A Delsarte–Yudin test of a cyclic code of length 23 and dimension 11 over GF(2) as a ground state of 1/(r² + 2) on S²²

N = 2048 classical particles lie on the unit sphere in ℝ²³, and r is the chord between two. The energy E sums 1/(r² + 2) over all 2096128 pairs, and E₀ is its minimum. The candidate is the sequences of length 23 over GF(2) that obey the linear recurrence with characteristic polynomial z¹¹ + z¹⁰ + z⁶ + z⁵ + z⁴ + z² + 1, with each symbol replaced by ±1 and the whole vector normalized.

Bounds are rounded outwards (lower ones down, upper ones up). Unlike other decimals, differences from a bound (also as percentages) use its printed value, and shares of the slack are rounded so that they add up.

Words that differ in w places have the inner product 1 − (2/23)w. The code is linear, and listing it gives each word's partners as 506 at w = 8, 1288 at w = 12, 253 at w = 16.

With t = x·y = 1 − r²/2, a pair has f(t) = 1/(4 − 2t). The zonal polynomials of S²² are P₁ = t, P₂ = (23t² − 1)/22, P₃ = (25t³ − 3t)/22, P₄ = (225t⁴ − 50t² + 1)/176, P₅ = (261t⁵ − 90t³ + 5t)/176, P₆ = (8091t⁶ − 3915t⁴ + 405t² − 5)/4576, … Decimals are calculated from unrounded values, and then rounded.
t | partners n | f | P₂ | P₃ | P₄ | P₅
−9/23 | 253 | 23/110 | 29/253 | −1971/133837 | −0.0078450 | 0.0059173
−1/23 | 1288 | 23/94 | −1/23 | 71/12167 | 1441/279841 | −7681/6436343
7/23 | 506 | 23/78 | 13/253 | −1267/133837 | −0.0096643 | −0.0018972
So E/N = ½ Σ n f = 9481267/36660. The candidate's structure factors S_k = 1 + Σ n P_k are S₁ = 0, S₂ = 0, S₃ = 0, S₄ = 9216/12167, S₅ = 0, S₆ = 0.079499, so it's a 3-design. Any configuration's S_k are sums of squares, and for h = Σ c_k P_k,
2E/N = 2048c₀ − h(1) + Σ n (f − h) + Σ_(k≥1) c_k S_k.
A bound needs h ≤ f and c₁, c₂, … ≥ 0.

Interpolating f at its own −9/23, −9/23, −1/23, −1/23, 7/23, 7/23 gives Newton coefficients 23/110, 529/6050, 12167/284350, 0.0209392081, 0.0123487638, 0.00728260427, and h = 0.252801211 + 0.128922366 P₁ + 0.0632387084 P₂ + 0.0298193616 P₃ + 0.0128793032 P₄ + 0.00491087491 P₅. It proves E₀/N ≥ 258.62215, and misses the candidate by (c₄S₄)/2 ≈ 0.00488.

In an ideal 5-design, the 2047 partners would have Σt = −1, Σt² = 2025/23, Σt³ = −1, Σt⁴ = 5569/575, Σt⁵ = −1. Gauss quadrature puts them at the roots of 3975t³ + 575t² − 431t − 23, that is at −0.3865, −0.0511, 0.2929, with weights 252.97, 1246.24, 547.79. Let h touch f nearby. The divided differences of f at −5/13, −5/13, −1/20, −1/20, 5/17, 5/17 are
order 0: 13/62, 13/62, 10/41, 10/41, 17/58, 17/58
order 1: 169/1922, 130/1271, 200/1681, 170/1189, 289/1682
order 2: 1690/39401, 2600/52111, 3400/48749, 2890/34481
order 3: 33800/1615441, 44200/1511219, 57800/1413721
order 4: 0.0122652533, 0.0171453276
order 5: 0.00718997609
Newton's products expand as
t + 5/13 = 5/13 + P₁
(t + 5/13)² = 744/3887 + (10/13) P₁ + (22/23) P₂
(t + 5/13)²(t + 1/20) = 836/19435 + (2589/8450) P₁ + (2343/2990) P₂ + (22/25) P₃
(t + 5/13)²(t + 1/20)² = 3007/194350 + (20453/169000) P₁ + (3008731/6996600) P₂ + (1243/1625) P₃ + (176/225) P₄
(t + 5/13)²(t + 1/20)²(t − 5/17) = 47001/66079000 + 0.0142790966 P₁ + (353375/4757688) P₂ + 0.278540723 P₃ + (111848/248625) P₄ + (176/261) P₅
So h = 0.252801151 + 0.128921013 P₁ + 0.0632314353 P₂ + 0.0297969862 P₃ + 0.0128286814 P₄ + 0.004848413 P₅. The slack f − h = (9768200/1358585881)(t + 5/13)²(t + 1/20)²(t − 5/17)²/(2 − t) is nonnegative on [−1, 1). Hence E₀/N ≥ (2048c₀ − h(1))/2 ≈ (2048 × 0.252801151 − 0.49242768)/2, and
258.62216 ≤ E₀/N ≤ 258.62704.

These bounds differ by 0.00488, which is 4.2% of the 0.117 saved over random positions. Of the slack, under 0.1% comes from t = −9/23, under 0.1% from t = −1/23, 0.2% from t = 7/23 and 99.8% from S₄.

Lower degrees give 255.8 (degree 1, contacts at −0.0005), 257.68 (degree 2, contacts at −1, 0.043), 258.577 (degree 3, contacts at −0.213, 0.202) and 258.610 (degree 4, contacts at −1, −0.172, 0.232).